Conserved strings in a cluster–Ising model on a star with three arms

Each site has a spin ½ with Pauli matrices X, Y, Z, and a string is a product of these. Find the lowest eigenvalue E₀, and the next, of
  (a) H = −2X₁Z₂Z₃Z₄ − Z₁X₂ − Z₁X₃ − Z₁X₄ − X₁X₂ − X₁X₃ − X₁X₄
  (b) H = −3X₁Z₂Z₃Z₄ − Z₁X₂ − Z₁X₃ − Z₁X₄ − 2X₁X₂ − 2X₁X₃ − 2X₁X₄
  (c) H = −4X₁Z₂Z₃Z₄ − 4Z₁X₂ − 4Z₁X₃ − 4Z₁X₄ + X₁X₂ + X₁X₃ + X₁X₄

Lower bounds are rounded down. Percentages come from the rounded numbers as printed.

(a) A sum Σ aP of mutually anticommuting strings squares to Σ a², so it is at least −√(Σ a²). Splitting the terms into such groups,
  −X₁X₂ − Z₁X₂ ≥ −√(1 + 1) = −√2
  −X₁X₃ − Z₁X₃ ≥ −√(1 + 1) = −√2
  −X₁X₄ − 2X₁Z₂Z₃Z₄ ≥ −√(1 + 4) = −√5
  −Z₁X₄ ≥ −1
and E₀ ≥ −1 − 2√2 − √5 ≥ −6.0645.

The independent strings q₁ = X₂X₃, q₂ = X₂X₄ and q₃ = Y₁Y₂Z₃Z₄ commute with each other and with every term, so each can be set to ±1. Since X₁Z₂Z₃Z₄ = q₃·Z₁X₂, Z₁X₃ = q₁·Z₁X₂, Z₁X₄ = q₂·Z₁X₂, X₁X₃ = q₁·X₁X₂, X₁X₄ = q₂·X₁X₂,
  H = (−2q₃ − 1 − q₁ − q₂)Z₁X₂ + (−1 − q₁ − q₂)X₁X₂.
Here Z₁X₂ and X₁X₂ anticommute. In a sector their sum is traceless, and gives a square root with either sign.

Each row is a sector. Its lowest level is the constant, if any, minus the length of each vector of coefficients.
q₁ q₂ q₃ | coefficients of Z₁X₂, X₁X₂ | lowest level
+ + + | (−5, −3) | −√34 ≈ −5.831
+ + − | (−1, −3) | −√10 ≈ −3.162
+ − + | (−3, −1) | −√10 ≈ −3.162
+ − − | (1, −1) | −√2 ≈ −1.414
− + + | (−3, −1) | −√10 ≈ −3.162
− + − | (1, −1) | −√2 ≈ −1.414
− − + | (−1, 1) | −√2 ≈ −1.414
− − − | (3, 1) | −√10 ≈ −3.162

Each choice of the q's and of the roots' signs holds one state. So E₀ = −√34 ≈ −5.8310, with one state. The next level is −√10, and the gap is −√10 + √34 ≈ 2.6687. The first bound was 4.0% too low.

(b) Grouping the terms,
  −2X₁X₂ − Z₁X₂ ≥ −√(4 + 1) = −√5
  −2X₁X₃ − Z₁X₃ ≥ −√(4 + 1) = −√5
  −2X₁X₄ − 3X₁Z₂Z₃Z₄ ≥ −√(4 + 9) = −√13
  −Z₁X₄ ≥ −1
and E₀ ≥ −1 − 2√5 − √13 ≥ −9.0777.

As before,
  H = (−3q₃ − 1 − q₁ − q₂)Z₁X₂ + (−2 − 2q₁ − 2q₂)X₁X₂.

q₁ q₂ q₃ | coefficients of Z₁X₂, X₁X₂ | lowest level
+ + + | (−6, −6) | −6√2 ≈ −8.485
+ + − | (0, −6) | −6
+ − + | (−4, −2) | −2√5 ≈ −4.472
+ − − | (2, −2) | −2√2 ≈ −2.828
− + + | (−4, −2) | −2√5 ≈ −4.472
− + − | (2, −2) | −2√2 ≈ −2.828
− − + | (−2, 2) | −2√2 ≈ −2.828
− − − | (4, 2) | −2√5 ≈ −4.472

Each choice of the q's and of the roots' signs holds one state. So E₀ = −6√2 ≈ −8.4853, with one state. The next level is −6, and the gap is −6 + 6√2 ≈ 2.4853. The first bound was 7.0% too low.

(c) Grouping the terms,
  X₁X₂ − 4Z₁X₂ ≥ −√(1 + 16) = −√17
  X₁X₃ − 4Z₁X₃ ≥ −√(1 + 16) = −√17
  X₁X₄ − 4Z₁X₄ ≥ −√(1 + 16) = −√17
  −4X₁Z₂Z₃Z₄ ≥ −4
and E₀ ≥ −4 − 3√17 ≥ −16.3694.

As before,
  H = (−4q₃ − 4 − 4q₁ − 4q₂)Z₁X₂ + (1 + q₁ + q₂)X₁X₂.

q₁ q₂ q₃ | coefficients of Z₁X₂, X₁X₂ | lowest level
+ + + | (−16, 3) | −√265 ≈ −16.279
+ + − | (−8, 3) | −√73 ≈ −8.544
+ − + | (−8, 1) | −√65 ≈ −8.062
+ − − | (0, 1) | −1
− + + | (−8, 1) | −√65 ≈ −8.062
− + − | (0, 1) | −1
− − + | (0, −1) | −1
− − − | (8, −1) | −√65 ≈ −8.062

Each choice of the q's and of the roots' signs holds one state. So E₀ = −√265 ≈ −16.2788, with one state. The next level is −√73, and the gap is −√73 + √265 ≈ 7.7348. The first bound was 0.56% too low.